From DQ towards DQG, one inequality at a time: the benzenium ion (C₆H₇⁺), (4e, 4o)

The model geometry is C2v, with these bond lengths in Å: C1–C2, C1–C6 1.40; C2–C3, C5–C6 1.37; C3–C4, C4–C5 1.46; C1–H1 1.08; C2–H2, C6–H7 1.08; C3–H3, C5–H6 1.08; C4–H4, C4–H5 1.10. Angles: C5–C4–C3 116°, C2–C3–C4 121°, H4–C4–C3 110°, H3–C3–C4 118°, H2–C2–C3 121°. Dihedrals: C5–C4–C3–C2 0°, C1–C2–C3–C4 0°, H4–C4–C3–C2 about 126°, H3–C3–C4–C5 180°, H2–C2–C3–C4 180°, H1–C1–C2–C3 180°. H is the Coulomb Hamiltonian of 4 electrons in the 4 natural orbitals of a ¹A₁ CASSCF/6-31G solution, with 19 inner orbitals (11 a₁, 1 b₁, 7 b₂) kept full. This finite model is defined by its integrals in double precision, and its lower bounds say nothing about the continuum.

Orbitals (C2v labels; main atomic weights):
1 (b₁): π(C–C); C2/C6 2p 51%, C1 2p 28%
2 (a₂): π(C2–C3, C5–C6); C3/C5 2p 50%, C2/C6 2p 50%
3 (b₁): mixed; C3/C5 2p 71%, C2/C6 2p 10%
4 (a₂): π*(C2–C3, C5–C6); C2/C6 2p 50%, C3/C5 2p 50%

The determinant Φ with occupations |2200⟩ lies at −230.9248 hartree. E is H's lowest singlet eigenvalue, in millihartree (mEh) from there, and −E will be called the correlation energy. Starting from the DQ lower bound, how much does each short violated inequality of type G buy?

Energy bounds are rounded outwards (lower ones down, upper ones up). The gaps and percentages that follow come from the printed numbers.

⟨H⟩ is linear in the one- and two-electron density matrices (the moments), so its minimum under conditions that every state obeys is a lower bound, here certified in interval arithmetic. The minimizing moments are called the optimum. With annihilators a, occupations n = a†a and their total N, ⟨B†B⟩ ≥ 0 for any linear combination B of monomials aa (D), a†a† (Q) or a†a (G). The moments are spin-invariant, and obey the sum rules ⟨X(N − 4)⟩ = ⟨XS_z⟩ = 0 for X = 1 or a†a.

Full CI (12 ¹A₁ functions) gives a state Ψ with the leading weights |2200⟩ 0.932, |1111⟩ 0.028, |2020⟩ 0.018, |2002⟩ 0.012, |0202⟩ 0.0045, |0220⟩ 0.0037 and occupations 1.953, 1.908, 0.075, 0.064. Ψ proves E ≤ −43.848 and is numerically exact, so a lower bound's gap to that is its own slack. DQ gives E ≥ −68.8, a gap of 57% of the correlation energy, and DQG gives E ≥ −44.960 (2.5%, in 0.03 s). Each step below finds a few monomials that expose a violation in the last optimum, imposes the condition on all their combinations (a small block of its matrix), and minimizes again. Progress is given as a share of the way from DQ to DQG. Moments are uncertified, and those of the DQ optimum include the occupations 1.911, 1.911, 0.090, 0.089.

Step 1. The optimum violates G on orbitals 1 [π(C–C)] and 2 [π(C2–C3, C5–C6)]. Take B₁ = a†₂↑a₁↓ and B₂ = a†₁↑a₂↓.
rounded mean of | Ψ | DQ
B₁†B₁ = n₁↓(1−n₂↑) = n₁↓ − n₁↓n₂↑ | 0.031 | −0.001
B₂†B₂ = (1−n₁↑)n₂↓ = n₂↓ − n₁↑n₂↓ | 0.009 | −0.001
B₁†B₂ = a†₁↓a₂↑a†₁↑a₂↓ = −a†₁↑a†₁↓a₂↓a₂↑ | −0.016 | −0.028
The last column's −0.001 for B₁ is already impossible, and the cross term makes it worse. For B = B₁ + B₂, ⟨B†B⟩ = −0.001 − 0.001 − 2×0.028 = −0.058, against 0.008 in Ψ. Then E ≥ −68.2, up by 0.6, and 2.5% of the way.

Step 2. The optimum violates G on orbitals 1 [π(C–C)], 2 [π(C2–C3, C5–C6)], 3 [mixed] and 4 [π*(C2–C3, C5–C6)]. Take B₁ = a†₄↑a₂↑, B₂ = a†₄↓a₂↓ and B₃ = a†₁↑a₃↑.
rounded mean of | Ψ | after step 1
B₁†B₁ = n₂↑(1−n₄↑) = n₂↑ − n₂↑n₄↑ | 0.945 | 0.945
B₂†B₂ = n₂↓(1−n₄↓) = n₂↓ − n₂↓n₄↓ | 0.945 | 0.945
B₃†B₃ = (1−n₁↑)n₃↑ = n₃↑ − n₁↑n₃↑ | 0.014 | 0.053
B₁†B₂ = a†₂↑a₄↑a†₄↓a₂↓ = −a†₂↑a†₄↓a₄↑a₂↓ | 0.004 | 0.000
B₁†B₃ = a†₂↑a₄↑a†₁↑a₃↑ = a†₁↑a†₂↑a₄↑a₃↑ | 0.023 | 0.224
B₂†B₃ = a†₂↓a₄↓a†₁↑a₃↑ = a†₁↑a†₂↓a₄↓a₃↑ | 0.093 | 0.210
For B = B₁ + B₂ − 4B₃, the last column gives ⟨B†B⟩ = 0.945 + 0.945 + 16×0.053 + 2×0.000 − 8×0.224 − 8×0.210 = −0.734, against 1.194 in Ψ. Then E ≥ −60.6, up by 7.6, and 34% of the way.

Step 3. The optimum violates G on orbital 4 [π*(C2–C3, C5–C6)]. For B = a†₄↑a₄↓, B†B = (1−n₄↑)n₄↓ = n₄↓ − n₄↑n₄↓ has the mean 0.014 in Ψ, but −0.008 in that optimum. Then E ≥ −60.4, up by 0.2, and 35% of the way.

Step 4. The optimum violates G on orbitals 1 [π(C–C)], 2 [π(C2–C3, C5–C6)], 3 [mixed] and 4 [π*(C2–C3, C5–C6)]. Take B₁ = a†₄↑a₂↑, B₂ = a†₂↓a₄↓ and B₃ = a†₁↑a₃↑.
rounded mean of | Ψ | after step 3
B₁†B₁ = n₂↑(1−n₄↑) = n₂↑ − n₂↑n₄↑ | 0.945 | 0.945
B₂†B₂ = (1−n₂↓)n₄↓ = n₄↓ − n₂↓n₄↓ | 0.023 | 0.054
B₃†B₃ = (1−n₁↑)n₃↑ = n₃↑ − n₁↑n₃↑ | 0.014 | 0.049
B₁†B₂ = a†₂↑a₄↑a†₂↓a₄↓ = a†₂↑a†₂↓a₄↓a₄↑ | −0.109 | −0.198
B₁†B₃ = a†₂↑a₄↑a†₁↑a₃↑ = a†₁↑a†₂↑a₄↑a₃↑ | 0.023 | 0.150
B₂†B₃ = a†₄↓a₂↓a†₁↑a₃↑ = −a†₁↑a†₄↓a₃↑a₂↓ | −0.004 | 0.006
For B = B₁ + 3B₂ − 3B₃, the last column gives ⟨B†B⟩ = 0.945 + 9×0.054 + 9×0.049 − 6×0.198 − 6×0.150 − 18×0.006 = −0.324, against 0.558 in Ψ. Then E ≥ −59.8, up by 0.6, and 38% of the way.

Step 5. The optimum violates G on orbitals 1 [π(C–C)], 2 [π(C2–C3, C5–C6)], 3 [mixed] and 4 [π*(C2–C3, C5–C6)]. Take B₁ = a†₃↑a₄↑, B₂ = a†₄↓a₃↓ and B₃ = a†₁↑a₂↑.
rounded mean of | Ψ | after step 4
B₁†B₁ = (1−n₃↑)n₄↑ = n₄↑ − n₃↑n₄↑ | 0.0305 | 0.0138
B₂†B₂ = n₃↓(1−n₄↓) = n₃↓ − n₃↓n₄↓ | 0.0358 | 0.0125
B₃†B₃ = (1−n₁↑)n₂↑ = n₂↑ − n₁↑n₂↑ | 0.0219 | 0.0116
B₁†B₂ = a†₄↑a₃↑a†₄↓a₃↓ = a†₄↑a†₄↓a₃↓a₃↑ | 0.0192 | 0.0141
B₁†B₃ = a†₄↑a₃↑a†₁↑a₂↑ = a†₁↑a†₄↑a₃↑a₂↑ | 0.0161 | 0.0125
B₂†B₃ = a†₃↓a₄↓a†₁↑a₂↑ = a†₁↑a†₃↓a₄↓a₂↑ | 0.0189 | −0.0009
For B = B₁ − B₂ − B₃, the last column gives ⟨B†B⟩ = 0.0138 + 0.0125 + 0.0116 − 2×0.0141 − 2×0.0125 − 2×0.0009 = −0.0171, against 0.0554 in Ψ. Then E ≥ −59.3, up by 0.5, and 40% of the way.

Step 6. The optimum violates G on orbitals 1 [π(C–C)], 2 [π(C2–C3, C5–C6)], 3 [mixed] and 4 [π*(C2–C3, C5–C6)]. Take B₁ = a†₃↓a₁↓, B₂ = a†₄↓a₂↓ and B₃ = a†₂↑a₄↑.
rounded mean of | Ψ | after step 5
B₁†B₁ = n₁↓(1−n₃↓) = n₁↓ − n₁↓n₃↓ | 0.953 | 0.947
B₂†B₂ = n₂↓(1−n₄↓) = n₂↓ − n₂↓n₄↓ | 0.945 | 0.946
B₃†B₃ = (1−n₂↑)n₄↑ = n₄↑ − n₂↑n₄↑ | 0.023 | 0.050
B₁†B₂ = a†₁↓a₃↓a†₄↓a₂↓ = −a†₁↓a†₄↓a₃↓a₂↓ | −0.016 | −0.013
B₁†B₃ = a†₁↓a₃↓a†₂↑a₄↑ = a†₁↓a†₂↑a₄↑a₃↓ | 0.093 | 0.161
B₂†B₃ = a†₂↓a₄↓a†₂↑a₄↑ = a†₂↑a†₂↓a₄↓a₄↑ | −0.109 | −0.166
For B = B₁ − B₂ − 5B₃, the last column gives ⟨B†B⟩ = 0.947 + 0.946 + 25×0.050 + 2×0.013 − 10×0.161 − 10×0.166 = −0.101, against 0.485 in Ψ. Then E ≥ −59.2, up by 0.1, and 40% of the way.

Step 7. The optimum violates G on orbitals 1 [π(C–C)], 2 [π(C2–C3, C5–C6)], 3 [mixed] and 4 [π*(C2–C3, C5–C6)]. Take B₁ = a†₃↑a₄↑, B₂ = a†₁↑a₂↑ and B₃ = a†₁↓a₂↓.
rounded mean of | Ψ | after step 6
B₁†B₁ = (1−n₃↑)n₄↑ = n₄↑ − n₃↑n₄↑ | 0.0305 | 0.0148
B₂†B₂ = (1−n₁↑)n₂↑ = n₂↑ − n₁↑n₂↑ | 0.0219 | 0.0114
B₃†B₃ = (1−n₁↓)n₂↓ = n₂↓ − n₁↓n₂↓ | 0.0219 | 0.0114
B₁†B₂ = a†₄↑a₃↑a†₁↑a₂↑ = a†₁↑a†₄↑a₃↑a₂↑ | 0.0161 | 0.0117
B₁†B₃ = a†₄↑a₃↑a†₁↓a₂↓ = a†₁↓a†₄↑a₃↑a₂↓ | 0.0121 | 0.0135
B₂†B₃ = a†₂↑a₁↑a†₁↓a₂↓ = −a†₁↓a†₂↑a₂↓a₁↑ | 0.0131 | −0.0024
For B = B₁ − B₂ − B₃, the last column gives ⟨B†B⟩ = 0.0148 + 0.0114 + 0.0114 − 2×0.0117 − 2×0.0135 − 2×0.0024 = −0.0176, against 0.0441 in Ψ. Then E ≥ −58.7, up by 0.5, and 42% of the way.

Step 8. The optimum violates G on orbitals 1 [π(C–C)], 2 [π(C2–C3, C5–C6)] and 3 [mixed]. Take B₁ = a†₁↑a₃↓ and B₂ = a†₂↑a₂↓.
rounded mean of | Ψ | after step 7
B₁†B₁ = (1−n₁↑)n₃↓ = n₃↓ − n₁↑n₃↓ | 0.0096 | 0.0397
B₂†B₂ = (1−n₂↑)n₂↓ = n₂↓ − n₂↑n₂↓ | 0.0143 | −0.0005
B₁†B₂ = a†₃↓a₁↑a†₂↑a₂↓ = −a†₂↑a†₃↓a₂↓a₁↑ | 0.0006 | 0.0093
The last column's −0.0005 for B₂ is already impossible, and the cross term makes it worse. For B = B₁ − 3B₂, ⟨B†B⟩ = 0.0397 − 9×0.0005 − 6×0.0093 = −0.0206, against 0.1347 in Ψ. Then E ≥ −58.5, up by 0.2, and 43% of the way.

Step 9. The optimum violates G on orbitals 1 [π(C–C)], 2 [π(C2–C3, C5–C6)], 3 [mixed] and 4 [π*(C2–C3, C5–C6)]. Take B₁ = a†₃↑a₂↓, B₂ = a†₂↑a₃↓ and B₃ = a†₁↑a₄↓.
rounded mean of | Ψ | after step 8
B₁†B₁ = n₂↓(1−n₃↑) = n₂↓ − n₂↓n₃↑ | 0.9448 | 0.9363
B₂†B₂ = (1−n₂↑)n₃↓ = n₃↓ − n₂↑n₃↓ | 0.0281 | 0.0375
B₃†B₃ = (1−n₁↑)n₄↓ = n₄↓ − n₁↑n₄↓ | 0.0141 | 0.0355
B₁†B₂ = a†₂↓a₃↑a†₂↑a₃↓ = −a†₂↑a†₂↓a₃↓a₃↑ | 0.1330 | 0.1171
B₁†B₃ = a†₂↓a₃↑a†₁↑a₄↓ = −a†₁↑a†₂↓a₄↓a₃↑ | −0.0929 | −0.1554
B₂†B₃ = a†₃↓a₂↑a†₁↑a₄↓ = −a†₁↑a†₃↓a₄↓a₂↑ | −0.0189 | −0.0010
For B = B₁ − 3B₂ + 4B₃, the last column gives ⟨B†B⟩ = 0.9363 + 9×0.0375 + 16×0.0355 − 6×0.1171 − 8×0.1554 + 24×0.0010 = −0.0800, against 0.3357 in Ψ. Then E ≥ −58.5, with no visible gain.

Step 10. The optimum violates G on orbitals 1 [π(C–C)], 3 [mixed] and 4 [π*(C2–C3, C5–C6)]. Take B₁ = a†₁↑a₃↓, B₂ = a†₁↑a₁↓ and B₃ = a†₄↑a₄↓.
rounded mean of | Ψ | after step 9
B₁†B₁ = (1−n₁↑)n₃↓ = n₃↓ − n₁↑n₃↓ | 0.0096 | 0.0386
B₂†B₂ = (1−n₁↑)n₁↓ = n₁↓ − n₁↑n₁↓ | 0.0142 | 0.0067
B₃†B₃ = (1−n₄↑)n₄↓ = n₄↓ − n₄↑n₄↓ | 0.0143 | 0.0022
B₁†B₂ = (1 − n₁↑)a†₃↓a₁↓ | −0.0010 | −0.0093
B₁†B₃ = a†₃↓a₁↑a†₄↑a₄↓ = a†₃↓a†₄↑a₄↓a₁↑ | −0.0006 | −0.0093
B₂†B₃ = a†₁↓a₁↑a†₄↑a₄↓ = a†₁↓a†₄↑a₄↓a₁↑ | 0.0033 | −0.0018
For B = B₁ + B₂ + 2B₃, the last column gives ⟨B†B⟩ = 0.0386 + 0.0067 + 4×0.0022 − 2×0.0093 − 4×0.0093 − 4×0.0018 = −0.0089, against 0.0898 in Ψ. Then E ≥ −58.4, up by 0.1, and 44% of the way.

Some later steps, taken in the same way:
step | type | the block's lowest eigenvalue | E ≥ | of the way | gap over −E
15 | G | −0.00019 | −58.3 | 44% | 33%
17 | G | −0.000003 | −58.3 | 44% | 33%

At step 10, withdrawing the block of step 1, 2, 3, 4, 5, 6, 7, 8, 9 or 10 would cost under 0.1, 3.5, under 0.1, under 0.1, 0.1, 0.6, 0.1, under 0.1, under 0.1 or 0.1 mEh. After step 17 the search finds nothing more to add. After step 17, the whole matrix still has an eigenvalue of −0.11 in G.